Handy–Bessis bounds for the potential x⁴ + 3x³ − 5x² on x > 0

A particle is held in x > 0 by a hard wall, where ψ = 0. It has H = ½p² + V, with V = x⁴ + 3x³ − 5x² and ħ = m = 1. Bound the lowest level, E₀.

Bounds, including derived ones, are rounded outwards (lower ones down, upper ones up). Widths and widening factors come from the printed numbers.

The lowest state has no node, so μₜ = ∫xᵗψ dx are the moments of a positive measure. For a test function h, (H − E)h = R with
  R = −0.5h″ + (x⁴ + 3x³ − 5x² − E)h.
At E = E₀, ∫Rψ dx = −σh(0), where σ = 0.5|ψ′| at x = 0. Taking h = xᵗ gives
  μₜ₊₄ + 3μₜ₊₃ − 5μₜ₊₂ − Eμₜ − 0.5t(t − 1)μₜ₋₂ + σδₜ₀ = 0
With μ₀ = 1, in terms of E, μ₁, μ₂, μ₃ and μ₄,
  σ = E + 5μ₂ − 3μ₃ − μ₄
  μ₅ = Eμ₁ + 5μ₃ − 3μ₄
  μ₆ = 1 − 3Eμ₁ + Eμ₂ − 15μ₃ + 14μ₄
  μ₇ = −3 + 3μ₁ + 14Eμ₁ − 3Eμ₂ + 70μ₃ + Eμ₃ − 57μ₄

Their Hankel matrix must be positive, also when weighted by x. For instance,
  μ₃μ₅ − μ₄² = Eμ₁μ₃ + 5μ₃² − 3μ₃μ₄ − μ₄² ≥ 0
  μ₄μ₆ − μ₅² = μ₄ − E²μ₁² − 10Eμ₁μ₃ + 3Eμ₁μ₄ + Eμ₂μ₄ − 25μ₃² + 15μ₃μ₄ + 5μ₄² ≥ 0
Where that fails, some h has R > 0 and is not negative at a wall, which the integral above forbids at E₀. At E = 0,
  h = x⁴ − 10x² + 12.6x + 0.2
  h″ = 12x² − 20
  R = x⁸ + 3x⁷ − 15x⁶ − 17.4x⁵ + 88x⁴ − 62.4x³ − 7x² + 10
R is positive for x > 0, with minimum 0.13 at x ≈ 0.949. As h > 0 too, the local energy E + R/h exceeds E, and E₀ > 0 (Barta).
At E = 1.3,
  h = x⁶ − 4.6x⁵ + 5x⁴ + 2.7x³ − 2.8x² − 3.4x + 0.004
  h″ = 30x⁴ − 92x³ + 60x² + 16.2x − 5.6
  R = x¹⁰ − 1.6x⁹ − 13.8x⁸ + 40.7x⁷ − 21x⁶ − 19.32x⁵ − 17.696x⁴ + 59.502x³ − 26.38x² − 3.68x + 2.7948
R is positive for x > 0, with minimum 0.012 at x ≈ 0.529. Here h(0) = 0.004, and h changes sign at x ≈ 0.00118 and 1.71. Kept only where h < 0, so that hR < 0, the test function is a trial state of energy below E, so E₀ < 1.3.
The table has the best bounds found as more moments are used, each with an exactly checked h. Diagonalization guides the search for E. The interval's width is relative to the first excitation energy, E₁ − E₀ ≈ 5.27.

moments up to | matrix size | E₀ | width | seconds
x⁴ | 3 | ≥ −1.3 | — | 0.02
x⁶ | 4 | ≥ −1.3 | — | 0.03
x⁸ | 5 | ≥ 0.3 | — | 0.03
x¹⁰ | 6 | [0.4, 1.17] | 0.15 | 0.04
x¹² | 7 | [0.900, 1.16] | 0.049 | 0.04
x¹⁴ | 8 | [0.903, 0.961] | 0.011 | 0.05
x¹⁶ | 9 | [0.9446, 0.958] | 0.0025 | 0.07
x²⁰ | 11 | [0.94753, 0.94811] | 1.1×10⁻⁴ | 0.1
x²⁴ | 13 | [0.947705, 0.947727] | 4.2×10⁻⁶ | 0.2
x²⁸ | 15 | [0.94771305, 0.94771374] | 1.3×10⁻⁷ | 0.2

With moments up to x¹²: leaving out the matrix weighted by x widens the interval to [0.3, 1.28], by a factor of 3.8. Any positive factor may multiply both the measure and the test function, which changes the recursion. With moments up to x¹², and factors scaled to the diagonalized state's size:

factor | E₀ | width
exp(−0.7x) | [0.87, 1.07] | 0.038
exp(−2x) | [0.79, 0.993] | 0.039
exp(−5x) | [0.75, 1.07] | 0.061
exp(−0.4x²) | [0.898, 0.982] | 0.016
exp(−x²) | [0.933, 0.964] | 0.0059
exp(−2x²) | [0.925, 0.9509] | 0.0049

With the factor exp(−2x²),
  R = −0.5h″ + 4xh′ + (x⁴ + 3x³ − 13x² + 2 − E)h
  μₜ₊₄ + 3μₜ₊₃ − 13μₜ₊₂ + [2(2t + 1) − E]μₜ − 0.5t(t − 1)μₜ₋₂ + σδₜ₀ = 0
At E = 0.9,
  h = x⁶ + 20x⁵ − 10x⁴ + 26x³ − 1.1x² + 12.7x + 0.02
  h′ = 6x⁵ + 100x⁴ − 40x³ + 78x² − 2.2x + 12.7
  h″ = 30x⁴ + 400x³ − 120x² + 156x − 2.2
  R = x¹⁰ + 23x⁹ + 37x⁸ − 264x⁷ + 232x⁶ + 93.4x⁵ − 133.58x⁴ − 24.44x³ + 49.73x² − 13.23x + 1.122
R is positive for x > 0, with minimum 0.034 at x ≈ 0.635. Also h > 0, so E₀ > 0.9.
At E = 0.952,
  h = x⁸ − 3.5x⁷ + 4.44x⁶ − 4.7x⁵ + 1.3x⁴ − 2.67x³ − 0.01x² − 1.451x + 0.0001
  h′ = 8x⁷ − 24.5x⁶ + 26.64x⁵ − 23.5x⁴ + 5.2x³ − 8.01x² − 0.02x − 1.451
  h″ = 56x⁶ − 147x⁵ + 133.2x⁴ − 94x³ + 15.6x² − 16.02x − 0.02
  R = x¹² − 0.5x¹¹ − 19.06x¹⁰ + 54.12x⁹ − 37.472x⁸ − 39.338x⁷ + 58.29312x⁶ + 7.8034x⁵ − 48.6605x⁴ + 31.02514x³ − 7.89178x² + 0.685352x + 0.0101048
R is positive for x > 0, with minimum 1.8×10⁻⁴ at x ≈ 0.675. Here h(0) = 0.0001, and h changes sign at x ≈ 6.89×10⁻⁵ and 2.46, so E₀ < 0.952.

moments up to | E₀ with this factor | width | seconds
x⁴ | ≥ −12.6 | — | 0.03
x⁶ | ≥ −4.0 | — | 0.03
x⁸ | [0.4, 2.5] | 0.40 | 0.03
x¹⁰ | [0.913, 1.13] | 0.041 | 0.04
x¹² | [0.925, 0.9509] | 0.0049 | 0.05
x¹⁴ | [0.9461, 0.9491] | 5.7×10⁻⁴ | 0.06
x¹⁶ | [0.94766, 0.94802] | 6.8×10⁻⁵ | 0.07
x²⁰ | [0.9477114, 0.9477156] | 8.0×10⁻⁷ | 0.1
x²⁴ | [0.94771330, 0.94771336] | 1.1×10⁻⁸ | 0.2

E₀ is concave in the coefficient of x⁴ in V, with slope ⟨x⁴⟩. The same method gives E₀ ≥ 0.8550071 at 0.9 and E₀ ≥ 1.0354444 at 1.1. The chords to E₀ ≤ 0.94771336 at 1 put ⟨x⁴⟩ in [0.877, 0.928], and diagonalization gives 0.901.

Let E* be the lowest level for V = x⁴ + 3x³ − 2.5x². With test functions exp(−2x²) h,
  R = −0.5h″ + 4xh′ + (x⁴ + 3x³ − 10.5x² + 2 − E)h
  μₜ₊₄ + 3μₜ₊₃ − 10.5μₜ₊₂ + [2(2t + 1) − E]μₜ − 0.5t(t − 1)μₜ₋₂ + σδₜ₀ = 0
  σ = −2 + E + 10.5μ₂ − 3μ₃ − μ₄
  μ₅ = −6μ₁ + Eμ₁ + 10.5μ₃ − 3μ₄
  μ₆ = 1 + 18μ₁ − 3Eμ₁ − 10μ₂ + Eμ₂ − 31.5μ₃ + 19.5μ₄
At E = 2.55,
  h = x⁴ + 2x³ − 0.1x² + 2.22x + 0.002
  h′ = 4x³ + 6x² − 0.2x + 2.22
  h″ = 12x² + 12x − 0.2
  R = x⁸ + 5x⁷ − 4.6x⁶ − 19.08x⁵ + 23.162x⁴ − 0.404x³ − 6.766x² + 1.659x + 0.0989
R is positive for x > 0, with minimum 0.0087 at x ≈ 0.508. Also h > 0, so E* > 2.55.
At E = 2.66,
  h = x⁶ − 2.6x⁵ + 1.65x⁴ − 2.5x³ − 0.02x² − 1.746x + 0.001
  h′ = 6x⁵ − 13x⁴ + 6.6x³ − 7.5x² − 0.04x − 1.746
  h″ = 30x⁴ − 52x³ + 19.8x² − 15x − 0.04
  R = x¹⁰ + 0.4x⁹ − 16.65x⁸ + 29.75x⁷ − 1.505x⁶ − 25.84x⁵ + 5.284x⁴ + 15.986x³ − 10.0573x² + 1.66836x + 0.01934
R is positive for x > 0, with minimum 0.0012 at x ≈ 0.437. Here h(0) = 0.001, and h changes sign at x ≈ 5.73×10⁻⁴ and 2.40, so E* < 2.66.
Moments up to x²⁴ put E* in [2.62812132, 2.62812134], and E* − E₀ in [1.68040796, 1.68040804].